Bazley's bounds for two particles on a 4-sphere, with inverse-quartic repulsion

Two spin-½ fermions on the surface of a 4-sphere in ℝ⁵ have H = −½(∇₁² + ∇₂²) + V, with V = 3/r⁴ along the chord r, for unit radius. E is the second level of symmetry ³D°, whose states are functions of r times (x₁y₂ − x₂y₁)(z₁ + z₂) + (x₁z₂ − x₂z₁)(y₁ + y₂).

Bounds are rounded outwards (lower ones down, upper ones up). Gaps and other percentages come from the printed numbers.

Write the state as f(r) times the free state with orbital momenta 1 and 2. On f, H = 7 + K + V, and means ⟨…⟩ have the weight r⁵(4 − r²)³ on [0, 2]. Here Krᵏ = ¼k(k + 12) rᵏ − k(k + 4) rᵏ⁻², so Kr² = −12 + 7r². ⟨Krᵏ⟩ = 0 gives ⟨r⁻⁴⟩ = 15/16, ⟨r⁻²⟩ = 3/4, ⟨r²⟩ = 12/7, ⟨r⁴⟩ = 24/7, ⟨r⁶⟩ = 160/21 and ⟨r⁸⟩ = 128/7.

K has eigenfunctions f₀ = 1 and f₁ = 1 − (7/12)r², at 0 and 7, and ⟨f₁²⟩ = ⟨1 − (7/6)r² + (49/144)r⁴⟩ = 1 − 2 + 7/6 = 1/6. If P projects on the first n, Schwarz's inequality gives Bazley's V ≥ P(PV⁻¹P)⁻¹P. K plus this smaller operator is an n × n matrix with all other levels untouched, so its levels are lower bounds. V⁻¹ = r⁴/3 needs
⟨f₀|r⁴|f₀⟩ = ⟨r⁴⟩ = 24/7
⟨f₀|r⁴|f₁⟩ = ⟨r⁴ − (7/12)r⁶⟩ = 24/7 − 40/9 = −64/63
⟨f₁|r⁴|f₁⟩ = ⟨r⁴ − (7/6)r⁶ + (49/144)r⁸⟩ = 24/7 − 80/9 + 56/9 = 16/21.
Normalized, V⁻¹ ≈ [[1.143, −0.8295], [−0.8295, 1.524]], which is inverted before rounding.
For n = 2, inverting and adding K gives [[1.4464, 0.7873], [0.7873, 8.0848]], with second eigenvalue 4.7656 + √(3.3192² + 0.7873²) ≈ 8.177 < 16, so E − 7 ≥ 8.176.

From above, ⟨1/r⁴ − (7/12)/r²⟩ = 15/16 − 7/16 = 1/2 and ⟨1/r⁴ − (7/6)/r² + 49/144⟩ = 15/16 − 7/8 + 49/144 = 29/72 give the Ritz matrix [[2.813, 3.674], [3.674, 14.250]], with second eigenvalue 8.5315 + √(5.7185² + 3.674²) ≈ 15.329. Here are the bounds on E − 7, with gaps relative to V's shift of this level, about 3.03.
n | lower | upper | gap
2 | 8.176 | 15.329 | 236%
3 | 9.323 | 10.303 | 32%
4 | 9.815 | 10.076 | 8.6%
8 | 10.0273 | 10.0316 | 0.14%
16 | 10.02830 | 10.02845 | 0.0050%
32 | 10.02841996 | 10.02842028 | 1.1×10⁻⁵%
The last step divides the gap by 0.0050/(1.1×10⁻⁵) ≈ 455, and 71% of the rest is the lower bound's, measured from the middle of the final enclosure. Inner projections and Rayleigh–Ritz on 24 powers of r, odd ones included (0.26 s), give 10.0284201852 ≤ E − 7 ≤ 10.0284201888. Altogether 17.0284201852 ≤ E ≤ 17.0284201888.